A particle in a floor plan of eight rectangles

· A · ·
· B C ·
D E F G
H · · ·

The columns are 1, 1, 2 and 3 wide, and the rows, from the top, 4, 4, 2 and 2 high. Bound the lowest eigenvalue λ of the continuum −∇² in the lettered region, with ψ = 0 on its walls. Is the five-point finite-difference eigenvalue a bound here?

Bounds are rounded outwards (lower ones down, upper ones up). Gaps and percentages come from the printed bounds.

Enlarging the region lowers λ, so the enclosing 7×12 box gives λ ≥ π²(1/49 + 1/144) ≥ 0.2699. Rounding it into a disc of the same area 32 also lowers it (Faber–Krahn), so λ ≥ 2.4048²π/32 ≥ 0.5677. Along a wall-to-wall chord of length ℓ, the kinetic energy is at least π²/ℓ² per unit probability. Summed over the axis-parallel chords through a point, 1/ℓ² is 1/100 + 1/49 = 149/4900 in E; 1/49 + 1/36 = 85/1764 in F; 1/49 + 1/16 = 65/784 in D; 1/100 + 1/9 = 109/900 in B; 1/36 + 1/9 = 5/36 in C; 1/49 + 1/4 = 53/196 in G; and no less in A and H. So λ ≥ 149π²/4900 ≥ 0.3001.

The inscribed 3×6 rectangle BCEF gives λ ≤ 5π²/36 ≤ 1.371. A better trial state mixes the normalized ground states of two rectangles, each extended by zero: u₁ on BCEF (3×6, level 1.371) and u₂ on DEFG (7×2, level 2.669). Where they overlap, (∫uᵢuⱼ, ∫∇uᵢ·∇uⱼ) is (0.257, 0.123) for u₁u₂. These are rounded to the safe side, and ψ = 5u₁ + u₂ has ∫ψ² ≥ 28.57 and ∫|∇ψ|² ≤ 38.174, so λ ≤ 1.337.

Hersch's method gives each shared edge its own number p, and adds p∫ψ² over that edge to the energy on one side and −p∫ψ² on the other, which changes nothing in total. Each rectangle then separates into intervals with these Robin coefficients at their ends (∞ at walls), and λ is at least the lowest rectangle's level. The table gives each interval's two coefficients and its ground state, with rounded constants and coordinates measured within the rectangle, and adds up the exact levels, each rounded down.

rectangle | x ends: ground state | y ends: ground state | level ≥
A | (∞, ∞): sin(πx) | (−2.94, ∞): sinh(2.94(4−y)) | 9.869 − 8.644 = 1.225
B | (∞, −0.57): sin(1.09x) | (−0.21, 2.94): sin(0.118(4−y) + 0.040) | 1.184 + 0.013 = 1.197
C | (0.57, ∞): sin(1.04(2−x)) | (−0.07, ∞): sin(0.342(4−y)) | 1.074 + 0.117 = 1.191
D | (∞, −1.2): sinh(0.790x) | (2.94, ∞): sin(1.35(2−y)) | −0.625 + 1.835 = 1.210
E | (1.2, −0.32): sin(0.617x + 0.48) | (∞, 0.21): sin(0.900y) | 0.381 + 0.810 = 1.191
F | (0.32, 1.13): sin(0.714(2−x) + 0.56) | (∞, 0.07): sin(0.828y) | 0.510 + 0.684 = 1.194
G | (−1.13, ∞): sinh(1.13(3−x)) | (∞, ∞): sin(πy/2) | −1.272 + 2.467 = 1.195
H | (∞, ∞): sin(πx) | (∞, −2.94): sinh(2.94y) | 9.869 − 8.644 = 1.225

Hence λ ≥ 1.191, set by C and E. Subdividing tightens this. Each row below uses the optimal p on its grid for the lower bound, and Rayleigh–Ritz with piecewise biquadratic functions for the upper one. Graded parts grow as 1:3:5:… from both ends.

parts per side | numbers p | functions | lower | upper | gap/upper | time
1 | 8 | 17 | 1.193 | 1.284 | 7.1% | 8 ms
2 equal | 48 | 97 | 1.216 | 1.266 | 3.9% | 20 ms
4 equal | 224 | 449 | 1.236 | 1.261 | 2.0% | 50 ms
8 equal | 960 | 1921 | 1.247 | 1.259 | 0.95% | 0.1 s
8 graded | 960 | 1921 | 1.2525 | 1.2574 | 0.39% | 0.2 s
16 graded | 3968 | 7937 | 1.2557 | 1.2572 | 0.12% | 0.5 s

The certificate's 1.191 closes 90% of the gap between Faber–Krahn's 0.5677 and the upper bound 1.2572.

On a box, the five-point Laplacian always underestimates λ. On this region it gives, in floating point:

spacing | inner points | eigenvalue | verdict
1/2 | 91 | 1.2623 | too high
1/3 | 232 | 1.2641 | too high
1/4 | 437 | 1.2633 | too high
1/6 | 1039 | 1.2616 | too high
1/8 | 1897 | 1.2605 | too high
1/12 | 4381 | 1.2593 | too high
1/16 | 7889 | 1.2587 | too high

So it is not a lower bound here.